Contact wells on a ring

A particle on a ring of length 4 has H = −d²/dx² − Σgᵢδ(x − xᵢ) (ħ²/2m = 1), with g = (1, 1, −3/2, 3) at the points 0, 1, 2, 3. Enclose the lowest energy E₀.

Bounds are rounded outwards (lower ones down, upper ones up). Gaps and percentages come from the rounded numbers as printed.

At fixed values v on the wells, the least ∫(ψ′² + κ²ψ²) is κv·Mv. A stretch of length L adds coth κL to M's diagonal at both ends and −1/sinh κL between them. So E₀ ≥ −κ² exactly when κM − diag g ≥ 0, and as no off-diagonal entry is positive it is enough that κ(Mv)ᵢ ≥ gᵢvᵢ for one positive v. Rational e^κ makes M rational.

κ = ln 8 gives (coth, 1/sinh) = (65/63, 16/63) for L = 1. With v = (1, 1, 1, 1),
  (14/9) ln 8 ≥ 1, as (Mv)₁ = 130/63 − 16/63 − 16/63 = 14/9
  (14/9) ln 8 ≥ 1, as (Mv)₂ = −16/63 + 130/63 − 16/63 = 14/9
  (14/9) ln 8 ≥ −3/2, as (Mv)₃ = −16/63 + 130/63 − 16/63 = 14/9
  (14/9) ln 8 ≥ 3, as (Mv)₄ = −16/63 − 16/63 + 130/63 = 14/9
so E₀ ≥ −ln²8 > −4.33.

κ = ln 5 gives (coth, 1/sinh) = (13/12, 5/12) for L = 1. With v = (2, 1, 1, 5),
  (11/6) ln 5 ≥ 2, as (Mv)₁ = 13/3 − 5/12 − 25/12 = 11/6
  (11/12) ln 5 ≥ 1, as (Mv)₂ = −5/6 + 13/6 − 5/12 = 11/12
  −(1/3) ln 5 ≥ −3/2, as (Mv)₃ = −5/12 + 13/6 − 25/12 = −1/3
  (115/12) ln 5 ≥ 15, as (Mv)₄ = −5/6 − 5/12 + 65/6 = 115/12
so E₀ ≥ −ln²5 > −2.60.

κ = ln(9/2) gives (coth, 1/sinh) = (85/77, 36/77) for L = 1. Then v = (2, 1, 1, 5) has Mv = (124/77, 62/77, −46/77, 106/11), and κv·Mv = (248/77 + 62/77 − 46/77 + 530/11) ln(9/2) < 4 + 1 − 3/2 + 75 = Σgv². So E₀ ≤ −ln²(9/2) < −2.26.

So −2.60 ≤ E₀ ≤ −2.26, a gap of 15% of |E₀|. Numerically (uncertified) E₀ ≈ −2.324. On the same scale the lower bounds −4.33 and −2.60 miss it by 86% and 12%, and the upper by 2.8%.